A Delsarte–Yudin test of the axes through an eigenspace embedding of the affine polar graph VO⁺(4, 3) as a ground state of 1/r⁴ on ℝP⁴⁷

N = 81 undirected axes in ℝ⁴⁸ act as classical particles. Two at an angle θ have the distance r = sin θ. The energy E sums 1/r⁴ over all 3240 pairs, and E₀ is its minimum. The candidate is the axes through the vertices of the affine polar graph VO⁺(4, 3), which is distance-regular with intersection array {32, 18; 1, 12}, projected on the eigenspace −4 of its adjacency matrix and normalized.

Bounds are rounded outwards (lower ones down, upper ones up). Unlike other decimals, differences from a bound (also as percentages) use its printed value.

A vertex has 32, 48 others at graph distances 1, 2. The eigenvalue equation for the inner products t_i at distance i reads 32t₁ = −4, 1 + 13t₁ + 18t₂ = −4t₁, so they are −1/8, 1/16. Their squares sum to 27/16 over all vertices, which confirms the dimension 81/(27/16) = 48. For axes these inner products are squared.

With t = cos²θ, a pair has f(t) = 1/(1 − t)². The zonal polynomials of ℝP⁴⁷ are P₁ = (48t − 1)/47, P₂ = (2600t² − 300t + 3)/2303, P₃ = (52416t³ − 14040t² + 780t − 5)/39151, … Decimals are calculated from unrounded values, and then rounded.
t | partners n | f | P₁ | P₂ | P₃
1/256 | 48 | 65536/65025 | −13/752 | 0.00081103 | −5.5279×10⁻⁵
1/64 | 32 | 4096/3969 | −1/188 | −11/24064 | 331/3272704
So E/N = ½ Σ n f = 40.700572. The candidate's structure factors S_k = 1 + Σ n P_k are S₁ = 0, S₂ = 1.0243, S₃ = 1.0006, so it's a 1-design. Any configuration's S_k are sums of squares, and for h = Σ c_k P_k,
2E/N = 81c₀ − h(1) + Σ n (f − h) + Σ_(k≥1) c_k S_k.
A bound needs h ≤ f and c₁, c₂, … ≥ 0.

Interpolating f at its own 1/256, 1/256, 1/64, 1/64 gives Newton coefficients 65536/65025, 2.0236218, 3.0958507, 4.2016088, and h = 1.0459186 + 2.362922 P₁ + 3.6518551 P₂ + 3.138301 P₃. It proves E₀/N ≥ 37.260, and misses the candidate by (c₂S₂ + c₃S₃)/2 ≈ 3.44.

With S₁ = 0 the 80 partners have the mean t = 11/1280, so Jensen's inequality suggests a tangent nearby. At t = 1/116, f = 13456/13225 and f′ = 2.0526289, so the tangent is h = 1.0425349 + 2.0098658 P₁. The slack f − h = (13456/1520875)(t − 1/116)²(347 − 232t)/(1 − t)² is nonnegative on [0, 1). Hence E₀/N ≥ (81c₀ − h(1))/2 ≈ (81 × 1.0425349 − 40368/13225)/2, and
40.69646 ≤ E₀/N ≤ 40.70058.

These bounds differ by 0.00412, which is 0.36% of the 1.14 saved over random positions. Of the slack, 40.1% comes from t = 1/256 and 59.9% from t = 1/64. The candidate is not a ground state: numerical descent reaches a verified E/N ≤ 40.69754, which is below the candidate's E/N by 0.00303, or 74% of the gap. So 40.69646 ≤ E₀/N ≤ 40.69754.